Lowest level of a hexomino with free and hard walls

· A · ·
B C D E
F · · ·

In the union of these 6 unit squares, a particle has the energy ∫|∇ψ|² + ∮αψ², so that ∂ψ/∂n + αψ = 0 on the boundary. Here α = ∞ (hard, ψ = 0) along the top of B; and α = 0 (free, or Neumann) on every other wall. Bound the lowest eigenvalue λ, in the continuum. Which shared edges matter most to the lower bound?

Bounds are rounded outwards (lower ones down, upper ones up). Gaps and losses come from the printed bounds.

Along a straight run of squares, the energy per unit probability is at least the lowest level of an interval with the same length and end coefficients.

direction | runs | length | α at the ends | level ≥
along x | A, F | 1 | 0, 0 | 0
along x | BCDE | 4 | 0, 0 | 0
along y | AC | 2 | 0, 0 | 0
along y | BF | 2 | 0, ∞ | 0.616
along y | D, E | 1 | 0, 0 | 0

No square's two runs are cheaper than A's, so slicing gives only λ ≥ 0.

From above, try a piecewise bilinear ψ with these corner values:

 ·  4  3  ·  ·
 0  0  6 12 14
 2  3  7 12 14
 3  3  ·  ·  ·

Summed over A to F, ∫|∇ψ|² = (88 + 40 + 178 + 184 + 24 + 4)/6 = 259/3 and ∫ψ² = (412 + 76 + 664 + 3172 + 6096 + 274)/36 = 5347/18. So λ ≤ 1554/5347 ≤ 0.2907.

Hersch's method gives each shared edge its own number p, and adds p∫ψ² over that edge to the energy on one side and −p∫ψ² on the other, which changes nothing in total. Each square then separates into intervals with these Robin coefficients at their ends (α at walls), and λ is at least the lowest square's level. The table gives each interval's two coefficients and its ground state, with rounded constants and coordinates measured within the square, and adds up the exact levels, each rounded down.

square | x ends: ground state | y ends: ground state | level ≥
A | (0, 0): 1 | (0.15, 0): cos(0.378(1−y)) | 0.142
B | (0, −1.25): cosh(1.41x) | (−0.15, ∞): sin(1.47(1−y)) | −1.985 + 2.158 = 0.173
C | (1.25, −0.38): sin(0.552x + 0.42) | (0, −0.15): cosh(0.397y) | 0.304 − 0.158 = 0.146
D | (0.38, −0.15): cos(0.401x − 0.76) | (0, 0): 1 | 0.160
E | (0.15, 0): cos(0.378(1−x)) | (0, 0): 1 | 0.142
F | (0, 0): 1 | (0, 0.15): cos(0.378y) | 0.142

Hence λ ≥ 0.142, set by A, E and F. Subdividing tightens this. Each row below uses the optimal p on its grid for the lower bound, and Rayleigh–Ritz with piecewise biquadratic functions for the upper one. Graded parts grow as 1:3:5:… from both ends.

parts per side | numbers p | functions | lower | upper | gap/upper | time
1 | 5 | 36 | 0.148 | 0.246 | 40% | 7 ms
2 equal | 34 | 120 | 0.172 | 0.234 | 26% | 10 ms
4 graded | 164 | 432 | 0.194 | 0.223 | 13% | 30 ms
8 graded | 712 | 1632 | 0.205 | 0.218 | 6.0% | 70 ms
16 graded | 2960 | 6336 | 0.2109 | 0.2157 | 2.2% | 0.2 s

The undivided squares give 0.1488 with optimal p. Here one edge at a time is held at p = 0, a plain Neumann cut, and the others are re-optimized. Whichever edge is chosen, that leaves λ ≥ 0, a loss of 0.1488, so none stands out.